Rydberg blockade on a 22-site patch of the triangular lattice, at detuning Δ = −1

22 atoms sit on a triangular grid of spacing 1 (dots are empty):
 1   2   3   4   .   .
   5   6   7   8   9
 .  10  11  12  13   .
  14  15  16  17  18
 .   .  19  20  21  22
A radius of 1.3 blockades 47 pairs. No such pair may be doubly excited. In units of half the Rabi frequency, H = −Σ σˣᵢ − Δk on the allowed configurations, where k counts excited atoms and Δ = −1. Bound the lowest energy E₀.

Bounds, including those on Hψ/ψ, ⟨k⟩ and the cliques' levels, are rounded outwards (lower ones down, upper ones up). Widths come from the printed bounds.

Keeping the blockade only inside the cliques {1,2,5}, {3,4,7}, {6,10,11}, {8,9}, {12,13,17}, {14,15}, {16,19,20}, {18,21,22} enlarges the space, which can only lower the energy. Each clique is then a superatom whose drive grows as √size, with lowest level −(−1 + √(1 + 4×3))/2 > −1.303 and −(−1 + √(1 + 4×2))/2 = −1, so E₀ ≥ −6×1.303 − 2×1 = −9.818.

Off-diagonal elements are ≤ 0, so E₀ ≥ min Hψ/ψ for any ψ > 0 (Barta). The N(k) configurations with k excitations leave at most F(k) atoms free to be excited. Take ψ = 0.45ᵏ. Then Hψ/ψ (last column) is lowest for an excited set that leaves the most free:
k | N | such a set | its free atoms | F | −k/0.45 + k − 0.45F ≥
0 | 1 | {} | {1…22} | 22 | −9.9
1 | 22 | {1} | {3,4,6…22} | 19 | −9.78
2 | 184 | {1,9} | {3,4,6,7,10,11,12,14…22} | 16 | −9.65
3 | 750 | {1,4,9} | {6,10,11,12,14…22} | 13 | −9.52
4 | 1591 | {1,4,6,9} | {12,14…22} | 10 | −9.39
5 | 1744 | {1,4,6,9,14} | {12,16…22} | 8 | −9.72
6 | 931 | {1,4,6,9,12,14} | {18…22} | 5 | −9.59
7 | 210 | {1,4,6,9,12,14,19} | {18,21,22} | 3 | −9.91
8 | 15 | {1,3,8,11,14,17,19,22} | {} | 0 | −9.78
So this ψ gives E₀ ≥ −9.91. From above, ψ = 0.4ᵏ weights the rows by N×0.16ᵏ, mostly k = 0 (7.38%), k = 1 (25.99%), k = 2 (34.78%), k = 3 (22.68%), k = 4 (7.70%) and k = 5 (1.35%). The unrounded weights give ⟨k⟩ ≥ 2.018, so E₀ ≤ −(−1 + 2/0.4)⟨k⟩ ≤ −8.07.

Now let ψ be any function of k. Barta gives E₀ ≥ −9.6 if every ratio r(k) = ψ(k+1)/ψ(k) has F(k)r(k) ≤ 9.6 + k − k/r(k−1). Rounding each down:
  r(0) = 9.6/22 → 0.4363
  r(1) = (9.6 + 1 − 1/0.4363)/19 → 0.4372
  r(2) = (9.6 + 2 − 2/0.4372)/16 → 0.439
  r(3) = (9.6 + 3 − 3/0.439)/13 → 0.4435
  r(4) = (9.6 + 4 − 4/0.4435)/10 → 0.458
  r(5) = (9.6 + 5 − 5/0.458)/8 → 0.4603
  r(6) = (9.6 + 6 − 6/0.4603)/5 → 0.513
  r(7) = (9.6 + 7 − 7/0.513)/3 → 0.9849
and finally 9.6 + 8 − 8/0.9849 ≈ 9.5 ≥ 0. This is a tridiagonal eigenproblem with squared off-diagonals (k+1)F(k) = 22, 38, 48, 52, 50, 48, 35, 24. Rayleigh's upper bound replaces F(k) by its mean (k+1)N(k+1)/N(k), giving 22, 2²×184/22 ≈ 33.5, 3²×750/184 ≈ 36.7, 4²×1591/750 ≈ 33.9, 5²×1744/1591 ≈ 27.4, 6²×931/1744 ≈ 19.2, 7²×210/931 ≈ 11.1, 8²×15/210 ≈ 4.57.

Or each excited atom brings its own factor:
atoms | neighbours | factor | true occupation ≈
1, 22 | 1: {2,5} | 0.46 | 0.16
9, 14 | 9: {8,13} | 0.47 | 0.18
4, 19 | 4: {3,7,8} | 0.47 | 0.13
2, 21 | 2: {1,3,5,6} | 0.4 | 0.08
3, 20 | 3: {2,4,6,7} | 0.44 | 0.09
5, 18 | 5: {1,2,6,10} | 0.44 | 0.08
8, 15 | 8: {4,7,9,12,13} | 0.44 | 0.06
10, 13 | 10: {5,6,11,14,15} | 0.38 | 0.06
6, 17 | 6: {2,3,5,7,10,11} | 0.46 | 0.06
7, 16 | 7: {3,4,6,8,11,12} | 0.38 | 0.05
11, 12 | 11: {6,7,10,12,15,16} | 0.46 | 0.08
Of the 5448 configurations, none is worse than the first of these three:
  none excited, all free: −6×0.46 − 2×0.4 − 6×0.44 − 4×0.47 − 4×0.38 ≥ −9.600
  {1,4,6,9,12,15,18,20} excited, none free: 8 − 3/0.46 − 2/0.47 − 3/0.44 ≥ −9.596
  {1,4,6,9,12,14,19,21} excited, none free: 8 − 3/0.46 − 4/0.47 − 1/0.4 ≥ −9.533
So E₀ ≥ −9.600, against −9.91 with one factor.

Barta's and Rayleigh's bounds, each optimized separately, with parameters counted after symmetry and widths relative to the 8.2059 that driving provably gains:
  ψ(k), from the two tridiagonal eigenvalues (8 parameters): [−9.5936, −8.0852], 18%
  a factor per excited atom (11 parameters): [−9.5908, −8.1920], 17%
  × a function of k (18 parameters, 0.2 s): [−8.8829, −8.1947], 8.4%
  × a factor per free atom (27 parameters, 0.4 s): [−8.3023, −8.2055], 1.2%
  × pair factors at distance 2 in the blockade graph (57 parameters, 2 s): [−8.2497, −8.2057], 0.54%
  eigenvector (all 5448 configurations): [−8.2060, −8.2059]

Elsewhere ψ(k) gives [−4.74, −4.39] at Δ = −4, [−12.91, −10.44] at Δ = 0, [−23.25, −18.92] at Δ = 2 and [−161.19, −160.22] at Δ = 20. For large Δ the ends approach −8Δ − 24/Δ and −8Δ − 4.57/Δ.